Bounds from concavity in the spinless t–V model on a chain with 8-rings and four sites per cell at n = 1/2

Spinless fermions move on an infinite one-dimensional lattice with sites A, B, C and D in each cell. Each cell's bonds, with the far end's cell offset in brackets, are of three types:
  α: A–D, B–C
  β: B–D
  γ: A–A(1), C–C(1)
Coordination numbers are 3 for A and C, and 2 for B and D.

  H = Σ_bonds [−t T_ij + V q_i q_j],

with T_ij = c†_i c_j + h.c. and q_i = n_i − ½. Here t = 1 and V = 1. There are n = 1/2 fermions per site, or 2 per cell, and e is the ground-state energy per site. What do energy bounds at other values of V prove about w = ⟨∂H/∂V⟩ per site, in any ground state at V = 1?

Bounds on e and w are rounded outwards (lower ones down, upper ones up), and a tiny safety margin can shift even round values. Gaps come from the printed numbers.

Here w = 0.5⟨q_i q_j on α bonds⟩ + 0.25⟨q_i q_j on β bonds⟩ + 0.5⟨q_i q_j on γ bonds⟩, averaged over equivalent terms. The ground state at V = 1 is a trial state at any other V, so e(V) ≤ e(1) + (V − 1)w. A lower bound at a larger V therefore limits w from below, and one at a smaller V from above.

Lower bounds come from Anderson's argument. In a symmetry-averaged state equivalent terms have equal means, so one cell of H has the same mean as any cluster operator h with the same total coefficient for each type of term. That mean is at least the lowest level of h over all particle numbers. The equivalent sites are A ~ C and B ~ D. The coefficients are optimized on the sites A0 A1 B1 C1 D1 A2, and then on A0 B0 C0 D0 A1 B1 C1 D1 A2 B2 C2 D2 A3, in 2 s a point. Sites are named by position, so B1 is site B of cell 1. Upper bounds are from matrix-product states of bond dimension up to 56. The gap between the two is given relative to the energy that the upper bound gains over uncorrelated sites, filled at random. These have energy 0.

At V = 1, with sites numbered from 1 as listed, the coefficients on six sites round to
  h = −1.51 T_25 − 0.49 T_34 − T_35 − 2(T_12 + T_26)/2 + 1.54 q_2 q_5 + 0.46 q_3 q_4 + q_3 q_5 + 2(q_1 q_2 + q_2 q_6)/2.
With 0, 1, 2, … fermions the lowest levels are about 1.25, −2.33, −3.531, −3.495, −3.531, −2.33, 1.25. The proved minimum gives e ≥ −3.5313/4 ≥ −0.883.

At V = 2, the coefficients on six sites round to
  h = −1.52 T_25 − 0.48 T_34 − T_35 − 2(T_12 + T_26)/2 + 3.38 q_2 q_5 + 0.62 q_3 q_4 + 2 q_3 q_5 + 4(q_1 q_2 + q_2 q_6)/2.
The levels are about 2.50, −2.70, −4.225, −4.09, −4.225, −2.70, 2.50. The proved minimum gives e ≥ −4.2253/4 ≥ −1.057.

The table's other lower bounds, including all those on 13 sites, come from separate certificates that are not shown. Unless stated otherwise, what follows uses the better lower bound in each row.
V | lower bound, 6 sites | lower bound, 13 sites | upper bound | gap
0 | −0.751 | −0.724 | – | –
0.25 | −0.780 | −0.752 | – | –
0.5 | −0.812 | −0.782 | −0.742 | 5.4%
0.75 | −0.846 | −0.814 | – | –
1 | −0.883 | −0.848 | −0.804 | 5.5%
1.5 | −0.965 | −0.924 | – | –
2 | −1.057 | −1.010 | −0.969 | 4.2%
3 | −1.269 | −1.216 | – | –
4 | −1.512 | −1.461 | – | –

The chords from V = 1 are:
  to 0: w ≤ (−0.804 + 0.724) ≤ −0.080
  to 0.25: w ≤ (−0.804 + 0.752)/0.75 ≤ −0.069
  to 0.5: w ≤ (−0.804 + 0.782)/0.5 ≤ −0.044
  to 0.75: w ≤ (−0.804 + 0.814)/0.25 ≤ 0.040
  to 1.5: w ≥ (−0.924 + 0.804)/0.5 ≥ −0.240
  to 2: w ≥ (−1.010 + 0.804) ≥ −0.206
  to 3: w ≥ (−1.216 + 0.804)/2 ≥ −0.206
  to 4: w ≥ (−1.461 + 0.804)/3 ≥ −0.219
So −0.206 ≤ w ≤ −0.080, from V = 2 and 0. The trial state has −0.135 (uncertified). With six sites the range is −0.233 to −0.053. The short chord to 1.5 is not the best, and over so small a step the gap 0.044 amounts to 0.088 in w.

At V = 0.5 the best chords go to 2 and 0: w ≥ (−1.010 + 0.742)/1.5 ≥ −0.179 and w ≤ (−0.742 + 0.724)/0.5 ≤ −0.036, against −0.114 in the trial state.
At V = 2 the best chords go to 4 and 0.5: w ≥ (−1.461 + 0.969)/2 ≥ −0.246 and w ≤ (−0.969 + 0.782)/1.5 ≤ −0.124, against −0.197 in the trial state.
These two ranges overlap, so they do not prove that w changes at all. Concavity also fills in the table: e(1.25) is at least the average of −0.848 and −0.924, so at least −0.886, and at most −0.804 + 0.25 × (−0.080) ≤ −0.824.